Barta bounds for the 1sσ level of NaF¹⁹⁺ at R = 0.4

An electron in ℝ³ has H = −½Δ − 11/r_A − 9/r_B in atomic units, with A and B fixed 0.4 apart. With ξ = (r_A+r_B)/0.4 and η = (r_B−r_A)/0.4, 1sσ is f(ξ)g(η), where f has no node and g has no node. We enclose its energy E without any integral.

Bounds are rounded outwards (lower ones down, upper ones up). Gaps come from the printed bounds.

The atomic ψ = exp(−11r_A) has Hψ/ψ = −121/2 − 9/r_B, which has no floor. With both cusps, exp(−11r_A − 9r_B) has Hψ/ψ = −101 − 99cos θ, where AB subtends θ at the electron, so −200 ≤ E ≤ −2.

For E = −(25/2)p², 2r_Ar_B(H−E) acts on fg as the sum of
X = −(ξ²−1)∂² − 2ξ∂ + p²(ξ²−1) − 8ξ and Y = −(1−η²)∂² + 2η∂ + p²(1−η²) − 0.8η.
X's lowest eigenvalue α and Y's lowest β grow with p and cancel at 1sσ, so α + β ≥ 0 at some p proves E ≥ −(25/2)p². By Barta's inequality they lie within the ranges of Xf/f and Yg/g for positive trial functions.

From below, take p = 2.65, t = (ξ−1)/(ξ+1) in [0,1), and f = (ξ+1)^(0.51) e^(−2.65ξ)h(t). Then Xf/f has the term (5.3×1.51 − 8)ξ ≥ 0.003, and the rest is −3.213 − 0.260t − [t(1−t)²h″ + (1 − 11.58t − 0.02t²)h′]/h. Put h = exp(∫v dt) with v = 0.02. That makes the rest
−3.233 − 0.029t + 0.001t² − 0.0004t³,
which runs from −3.233 at t = 0 to −3.261 at 1. Adding the ξ term's 0.003, α ≥ −3.26.
Put g = exp(∫v dη) with v = 0.88 + 1.99η − 0.78η². Then Yg/g = 7.023 − 0.8η − 7.023η² − (1−η²)(2.764 + 1.942η + 2.587η² − 3.104η³ + 0.608η⁴) + 2η(0.88 + 1.99η − 0.78η²)
= 4.258 − 0.982η − 2.865η² + 3.487η³ + 1.979η⁴ − 3.104η⁵ + 0.608η⁶,
whose turning and end values are 4.580 at η = −1, 3.383 at −0.75, 4.331 at −0.14, 3.376 at 0.79, 3.385 at 0.94 and 3.380 at 1. So β ≥ 3.37, α + β ≥ 0.11, and E ≥ −(25/2)(2.65)² ≥ −87.8. Here and below, coefficients are shown rounded, but each step and value uses the exact ones.

From above, take p = 2.57, and f = (ξ+1)^(0.55) e^(−2.57ξ)h(t). Then Xf/f has the term (5.14×1.55 − 8)ξ ≤ −0.033, and the rest is −3.377 − 0.3025t − [t(1−t)²h″ + (1 − 11.18t − 0.1t²)h′]/h. Put h = exp(∫v dt) with v = 0.03. That makes the rest
−3.407 + 0.032t + 0.0048t² − 0.0009t³,
which runs from −3.4070 at t = 0 to −3.3711 at 1. Adding the ξ term's −0.033, α ≤ −3.404.
Put g = exp(∫v dη) with v = 1.57 + 0.8η − 0.28η². Then Yg/g = 6.6049 − 0.8η − 6.6049η² − (1−η²)(3.2649 + 1.952η − 0.2392η² − 0.448η³ + 0.0784η⁴) + 2η(1.57 + 0.8η − 0.28η²)
= 3.34 + 0.388η − 1.5008η² + 1.84η³ − 0.3176η⁴ − 0.448η⁵ + 0.0784η⁶,
whose turning and end values are −0.1800 at η = −1, 3.3717 at 0.20, 3.3559 at 0.53, 3.3843 at 0.93 and 3.3800 at 1. So β ≤ 3.385, α + β ≤ −0.019, and E ≤ −(25/2)(2.57)² ≤ −82.5.

At p = 2.65, α's floor −3.26 becomes −3.48 without the coefficient 0.02. At p = 2.65, β's floor 3.37 becomes 1.62 without the coefficient 0.88, −0.60 without the coefficient 1.99 and 2.47 without the coefficient −0.78. Without (ξ+1)^(0.51), Xf/f would fall like −2.7ξ and give no bound.

Tuning p and the polynomials in the two exponents, of the listed degrees in t and η, gives these bounds on E. It starts from a fit to the finite-difference results below. The slack is how far the floors lie under α and β at the true p.
degrees | lower | upper | gap/(−E) | slack under α, β | time
0, 0 | −239 | −57 | 216% | 0.3, 4 | 3 ms
0, 1 | −201 | −81 | 143% | 0.3, 3 | 30 ms
1, 2 | −91.0 | −82.9 | 9.6% | 2×10⁻⁵, 0.5 | 80 ms
1, 3 | −85.7 | −83.4 | 2.7% | 2×10⁻⁵, 0.1 | 0.1 s
2, 4 | −85.5 | −83.7 | 2.1% | 2×10⁻⁶, 0.09 | 0.1 s
3, 6 | −84.26 | −84.03 | 0.27% | <10⁻⁶, 0.01 | 80 ms
4, 8 | −84.145 | −84.097 | 0.057% | <10⁻⁶, 0.002 | 0.1 s

Finite differences, uncertified, give E ≈ −84.1227 and α = −β ≈ −3.380. At degree 3, the best Yg/g touches its floor at −0.75 (weight 0.37), 0.78 (weight 0.54) and 1.00 (weight 0.09), the weights being the Lagrange multipliers of the search for the highest floor. As a distribution these have ⟨η⟩ = 0.23 and ⟨η²⟩ = 0.63, against the true 0.66 and 0.60.